He⁺ in a trap and in an electric field of 1, m = 1: a lower bound from the local energy, built term by term

An electron moves at distance r from a nucleus of charge 2 fixed at the origin. A harmonic trap of frequency 0.6 is centred on the origin. An electric field of 1 is parallel to z. E is the lowest level with angular momentum 1 about the z axis. In atomic units
  H = −∇²/2 + V, with V = −2/r + z + 9r²/50.
A large variational calculation gives E ≈ −0.611969 (computed). The task is to prove a lower bound without a basis set.

The configurations are |z| ≤ r. The lowest state is unique and has no nodes beyond those that its symmetry forces, so it is χ times a function of r and z, where χ = x + iy. As ∇²χ = 0, ∇²(χf) = χΔf, where Δf = ∇²f + 2∇χ·∇f/χ. Then
  |∇r|² = 1, |∇z|² = 1, ∇r·∇z = z/r, Δr = 4/r, Δz = 0.

The local energy of φ = χ exp(−S) is
  W = Hφ/φ = V + ΔS/2 − |∇S|²/2.
For any state ψ of this form, integration by parts gives ⟨ψ|H − W|ψ⟩ = ∫|∇ψ − ψ∇φ/φ|²/2 ≥ 0, so E ≥ inf W (Barta's inequality). Here S must be finite inside the region. It may have cusps, but no kink across a surface, which would add a delta function to W. W is concave in the coefficients of S, so optimizing them is a convex problem with one constraint for each configuration, and only a few constraints are active. Adding a multiple of f to S changes W at the rate Δf/2 − ∇S·∇f. It can raise the best bound by at most its coefficient times the sum of these rates, weighted by the active constraints' Lagrange multipliers. Limits are for ε → 0⁺. Where W diverges, the constraint is that its leading coefficient is not negative, and the rates are those of that coefficient. The rates use the printed coefficients. Multipliers and optimized values are only computed. The multipliers add up to 1, apart from those where W diverges, and negligible ones are left out. “Proved” means that W ≥ the bound, with its denominators cleared, was verified rigorously for all configurations by Bernstein subdivision. Proved bounds are rounded down, and the gaps and their percentages come from the bounds and E as printed.

Start with S = αr + βz, for which
  W = 2(α − 1)/r − α²/2 − β²/2 − αβz/r + z + 9r²/50.
With β = 1.05 and α = 1.6, E ≥ −1.14 is proved, which leaves a gap of 0.53 to the computed E.
At the optimum, the active constraints are:
  (1) r = 3.1, z = −3.1 (along −z): multiplier 0.83
  (2) r = 0.94, z = 0.94 (along +z): multiplier 0.17
Constraint (1) lies on r = ℓ, z = −ℓ for some ℓ, where
  W = 2(α − 1)/ℓ − (α − β)²/2 − ℓ + 9ℓ²/50.

Each new term comes from a scan of simple ones, with constants sized from the variational wave function. Every candidate in turn is added, with all the coefficients roughly optimized, and one is picked by how much of the gap it closes, with a penalty for a long Δf. The other candidates shown are sampled afterwards, favouring those that gain, but leaving out any that beat it or nearly tie. Pairs of the candidates shown are tried too, though some may be skipped. A pair is kept only if it looks clearly better than those tried that include the term picked and have no tiny coefficient. The search also tries dropping a term that it added earlier, or changing any constant in it. These tries are reported only when they are adopted.

Round 1. About 45 candidates are tried for a term γf, including these:
  f = ln(20 + z²), Δf = 2/(20 + z²) − 4z²/(20 + z²)².
  f = ln(10 + r), Δf = 4/(r(10 + r)) − 1/(10 + r)².
  f = z²/(3 + r²), Δf = 2/(3 + r²) − 18z²/(3 + r²)² + 8r²z²/(3 + r²)³.
  f = r², Δf = 10.
  f = r² − z², Δf = 8.
With all the coefficients optimized again:
  f | rates at (1), (2) | weighted sum | best γ | bound
  ln(20 + z²) | −0.10, −0.19 | −0.12 | −2.1 | −0.902
  ln(10 + r) | 0.0044, −0.052 | −0.0052 | −32 | −1.041
  z²/(3 + r²) | −0.34, −1.2 | −0.49 | −1.1 | −0.844
  r² | 1.6, 0.018 | 1.3 | 0.11 | −1.032
  r² − z² | 4, 4 | 4 | 0.16 | −0.836
Keep r² − z², so that S = αr + βz + γ(r² − z²).
With γ = 0.1, β = 1 and α = 1.3, E ≥ −0.85 is proved, which leaves a gap of 0.24.
At the optimum, the active constraint is:
  (1) r = 2.8, z = −2.2 (at 142° to +z): multiplier 1

Round 2. About 45 candidates are tried for a term δf, including these:
  f = z/(10 + r²), Δf = 8r²z/(10 + r²)³ − 14z/(10 + r²)².
  f = z/(20 + r²), Δf = 8r²z/(20 + r²)³ − 14z/(20 + r²)².
  f = z³/(10 + r), Δf = 6z/(10 + r) − 10z³/(r(10 + r)²) + 2z³/(10 + r)³.
  f = z²/r, Δf = 2/r − 6z²/r³.
With all the coefficients optimized again:
  f | rate at (1) | best δ | bound
  z/(10 + r²) | 0.0092 | 2.7 | −0.818
  z/(20 + r²) | 0.0059 | 9.0 | −0.800
  z³/(10 + r) | −0.43 | −0.25 | −0.742
  z²/r | 0.11 | 0.056 | −0.830
Some of their pairs, including the one that looked best, as δf + ηg:
  f | g | best δ, η | bound
  z³/(10 + r) | z²/r | −0.28, −0.030 | −0.732
  z/(10 + r²) | z/(20 + r²) | −23, 71 | −0.674
  z/(20 + r²) | z²/r | 15, −0.095 | −0.777
  z/(10 + r²) | z³/(10 + r) | −1.9, −0.30 | −0.736
Keep z/(10 + r²) and z/(20 + r²), so that S = αr + βz + γ(r² − z²) + δz/(10 + r²) + ηz/(20 + r²).
With η = 70, δ = −22.7, γ = 0.1, β = −0.3 and α = 1.091, E ≥ −0.676 is proved, which leaves a gap of 0.064.
At the optimum, the active constraints are:
  (1) r = 2.01, z = −1.31 (at 131° to +z): multiplier 0.634
  (2) r = 3.67, z = −3.11 (at 148° to +z): multiplier 0.36
  (3) r = 0.4, z = 0.4 (along +z): multiplier 0.006
Constraint (3) lies on r = ℓ, z = ℓ for some ℓ, where
  W = 2(α − 1)/ℓ + 4γ + ℓ + 9ℓ²/50 − 7δℓ/(10 + ℓ²)² + 4δℓ³/(10 + ℓ²)³ − 7ηℓ/(20 + ℓ²)² + 4ηℓ³/(20 + ℓ²)³ − (α + β + δ/(10 + ℓ²) − 2δℓ²/(10 + ℓ²)² + η/(20 + ℓ²) − 2ηℓ²/(20 + ℓ²)²)²/2.

Round 3. About 40 candidates are tried for a term ζf, including these:
  f = 1/(20 + r − z), Δf = −80/(r(20 + r − z)³).
  f = z², Δf = 2.
  f = ln(1 + r), Δf = 4/(r(1 + r)) − 1/(1 + r)².
  f = z²/(10 + r)², Δf = 2/(10 + r)² − 16z²/(r(10 + r)³) + 6z²/(10 + r)⁴.
  f = ln(20 + z²).
  f = ln(3 + r), Δf = 4/(r(3 + r)) − 1/(3 + r)².
With all the coefficients optimized again:
  f | rates at (1), (2), (3) | weighted sum | best ζ | bound
  1/(20 + r − z) | −0.000757, 0.00166, −0.0125 | 0.000043 | 410 | −0.663
  z² | 1.7, −2.2, −0.64 | 0.28 | 0.11 | −0.648
  ln(1 + r) | 0.041, −0.14, 1.9 | −0.013 | −0.37 | −0.670
  z²/(10 + r)² | 0.0094, −0.011, −0.0081 | 0.0020 | 8.2 | −0.660
  ln(20 + z²) | 0.071, −0.096, −0.032 | 0.010 | 1.3 | −0.664
  ln(3 + r) | 0.038, −0.092, 0.83 | −0.0040 | −3.4 | −0.660
Keep z², so that S = αr + βz + γ(r² − z²) + δz/(10 + r²) + ηz/(20 + r²) + ζz².
With ζ = 0.11, η = 54, δ = −22.6, γ = 0.156, β = 0.55 and α = 1.073, E ≥ −0.65 is proved, which leaves a gap of 0.038.
At the optimum, the active constraints are:
  (1) r = 2.38, z = −1.52 (at 130° to +z): multiplier 0.474
  (2) r = 3.88, z = −3.26 (at 147° to +z): multiplier 0.29
  (3) r = 1.9, z = −1.9 (along −z): multiplier 0.2
  (4) r = 0.48, z = 0.48 (along +z): multiplier 0.03
  (5) r = 1.3, z = 1.3 (along +z): multiplier 0.006

Round 4. About 35 candidates are tried for a term κf, including these:
  f = z/(3 + r)², Δf = 6z/(3 + r)⁴ − 12z/(r(3 + r)³).
  f = z²/r.
  f = 1/(2 + r − z), Δf = −8/(r(2 + r − z)³).
  f = 1/(5 + r − z), Δf = −20/(r(5 + r − z)³).
  f = z²/(1 + r)², Δf = 2/(1 + r)² − 16z²/(r(1 + r)³) + 6z²/(1 + r)⁴.
With all the coefficients optimized again:
  f | rates at (1), (2), (3), (4), (5) | weighted sum | best κ | bound
  z/(3 + r)² | −0.0062, −0.00093, 0.042, −0.27, −0.12 | −0.0036 | −3.2 | −0.640
  z²/r | 0.57, −0.42, −1.2, −6.4, −4.2 | −0.31 | −0.022 | −0.643
  1/(2 + r − z) | 0.010, 0.021, −0.0029, −1.0, −0.38 | −0.022 | −3.2 | −0.617
  1/(5 + r − z) | 0.0021, 0.011, −0.0043, −0.17, −0.062 | −0.0021 | −24 | −0.622
  z²/(1 + r)² | 0.11, −0.029, −0.37, −1.2, −1.0 | −0.072 | −0.099 | −0.645
Keep 1/(2 + r − z), so that S = αr + βz + γ(r² − z²) + δz/(10 + r²) + ηz/(20 + r²) + ζz² + κ/(2 + r − z).
With κ = −3.2, ζ = 0.254, η = 7, δ = −4.1, γ = 0.265, β = 1.4355 and α = 0.416, E ≥ −0.6178 is proved, which leaves a gap of 0.0058.
At the optimum, the active constraints are:
  (1) r = 3.51, z = −2.83 (at 144° to +z): multiplier 0.5
  (2) r = 2.1, z = −2.1 (along −z): multiplier 0.24
  (3) r = 1.87, z = −0.37 (at 101° to +z): multiplier 0.18
  (4) r = 0.94, z = −0.44 (at 118° to +z): multiplier 0.08

Round 5. About 35 candidates are tried for a term νf, including these:
  f = z³/(1 + r)², Δf = 6z/(1 + r)² − 20z³/(r(1 + r)³) + 6z³/(1 + r)⁴.
  f = z²/(1 + r)².
  f = z²/(10 + r)².
  f = ln(1 + r² − z²), Δf = 8/(1 + r² − z²) − 4r²/(1 + r² − z²)² + 4z²/(1 + r² − z²)².
  f = z³/(3 + r)², Δf = 6z/(3 + r)² − 20z³/(r(3 + r)³) + 6z³/(3 + r)⁴.
With all the coefficients optimized again:
  f | rates at (1), (2), (3), (4) | weighted sum | best ν | bound
  z³/(1 + r)² | 0.010, 0.63, −0.18, −0.35 | 0.096 | 0.010 | −0.6167
  z²/(1 + r)² | −0.0017, −0.34, 0.20, 0.25 | −0.026 | −0.053 | −0.6165
  z²/(10 + r)² | −0.0054, −0.0054, 0.012, 0.012 | −0.00088 | −1.9 | −0.6162
  ln(1 + r² − z²) | −0.61, 4, −0.73, 0.86 | 0.59 | 0.0020 | −0.6170
  z³/(3 + r)² | 0.022, 0.10, −0.062, −0.094 | 0.016 | 0.035 | −0.6171
Keep z²/(10 + r)², so that S = αr + βz + γ(r² − z²) + δz/(10 + r²) + ηz/(20 + r²) + ζz² + κ/(2 + r − z) + νz²/(10 + r)².
With ν = −2, κ = −3, ζ = 0.265, η = 6, δ = −4.16, γ = 0.2643, β = 1.468 and α = 0.4331, E ≥ −0.6163 is proved, which leaves a gap of 0.0043.

In all, S = 0.4331r + 1.468z + 0.2643(r² − z²) − 4.16z/(10 + r²) + 6z/(20 + r²) + 0.265z² − 3/(2 + r − z) − 2z²/(10 + r)²
gives E ≥ −0.6163. The gap is 0.82% of the first one. Optimized, all the terms give −0.6162, and leaving out one that was added earlier would give:
  without r² − z²: −0.702
  without z/(10 + r²): −0.6215
  without z/(20 + r²): −0.6186
  without z²: −0.650
  without 1/(2 + r − z): −0.647